Si–H stretches of 1,3-disiletane with 3 quanta

In 1,3-disiletane (SMILES C1[SiH2]C[SiH2]1), in one puckered conformation, take 2 Si–H bonds that share their Si atom, namely those of one SiH₂ group, and no other motion. With Δrᵢ a bond's extension and Morse parameters a = (1.47, 1.49) Å⁻¹, let xᵢ = aᵢΔrᵢ ∈ ℝ, pᵢ = −i∂/∂xᵢ and yᵢ = 1 − exp(−xᵢ). Masses, angles and B3LYP/def2-SVP force constants, rounded, give in cm⁻¹

H = 37.4p₁² + 38.5p₂² − 0.84p₁p₂ + 32800y₁² + 31600y₂² + 530y₁y₂.

With eigenvalues E₀ ≤ E₁ ≤ … counted by multiplicity, enclose the cluster E₆ to E₉, in which the bonds share 3 quanta. All claims are about this model, not about experiment.

Bounds, including derived ones and the highest Ritz value, are rounded outwards (lower ones down, upper ones up), and the fraction paid for each cross term is rounded up. Percentages come from the printed numbers.

Uncoupled, the Morse levels are 2215.148(v + ½) − 37.4(v + ½)² for bond 1 and 2205.992(v + ½) − 38.5(v + ½)² for bond 2. In products of those states the cluster's diagonal energies are 8389.3 for |30⟩; 8528.8 for |21⟩; 8515.3 for |12⟩; 8348.7 for |03⟩. Moving one quantum gives elements such as ⟨30|H|21⟩ = −4.9 and ⟨21|H|12⟩ = −5.6; for harmonic bonds 1 and 2 with a single quantum it would be −0.42·29.13 + 265/29.13 = −3.1, where 29.13 is the geometric mean of √(32800/37.4) and √(31600/38.5). The eigenvalues of this block are the usual local-mode estimate, and are not bounds.

To count levels, pay for each cross term out of its two squares (2|ab| ≤ a² + b²). That leaves 0.988 of the pᵢ² terms and 0.991 of the yᵢ² terms, so H is at least a sum of Morse oscillators with levels 2191.886(v + ½) − 36.9512(v + ½)² for bond 1 and 2182.826(v + ½) − 38.038(v + ½)² for bond 2. It gives E₆ ≥ 8260.6, which is 87.5 too low. But it has just 10 states with at most 3 quanta, and the lowest of the others, |04⟩, proves E₁₀ ≥ 10139.1.

That is 1608 above the highest Ritz value in those 10 products, 8531.23, so Temple's inequality, with that Ritz vector's variance, gives E₉ ≥ 8529.69. For the other levels it would divide by spacings inside the cluster. Lehmann's method needs only the outer gap: if (H − λ)(H − 10139.1) is negative on a j-dimensional space, then E_(10−j) > λ. The table gives the distance between Lehmann's and Ritz's bounds before rounding (but with their floating-point margins), for three levels and for the widest in the cluster, which is also given relative to the cluster's spread of 183.

quanta in the basis | functions | E₀ | E₆ | E₉ | widest | widest/spread | time
≤ 3 | 10 | 0.00024 | 0.92 | 1.5 | 1.5 | 0.82% | 20 ms
≤ 5 | 21 | 1.5×10⁻⁶ | 0.11 | 0.14 | 0.23 | 0.13% | 30 ms
≤ 7 | 36 | 6.0×10⁻⁸ | 0.0016 | 0.0015 | 0.0025 | 0.0014% | 30 ms
≤ 9 | 55 | 5.3×10⁻⁸ | 4.1×10⁻⁵ | 3.0×10⁻⁵ | 4.1×10⁻⁵ | 2.2×10⁻⁵% | 40 ms

The best enclosures are 2191.64916 ≤ E₀ ≤ 2191.64917 and the following. The last column is the Ritz state's weight on products with all quanta in one bond, uncertified.

level | enclosure | block's eigenvalue | which is | weight
E₆ | [8348.11552, 8348.11557] | 8348.521 | too high | 1.00
E₇ | [8388.75458, 8388.75463] | 8389.160 | too high | 1.00
E₈ | [8512.99030, 8512.99035] | 8513.392 | too high | 0.001
E₉ | [8530.62305, 8530.62309] | 8531.016 | too high | 0.001

The same calculation encloses the lower clusters. The lowest 2 levels of a cluster span [12.821, 12.822] with 1 quantum, [24.847, 24.848] with 2 and [40.639, 40.640] with 3. So for these Si–H bonds the span provably grows from 1 to 3 quanta.

Gaps and ratios use the printed bounds unless stated. Intermediate decimals and uncertified values are each rounded from full precision.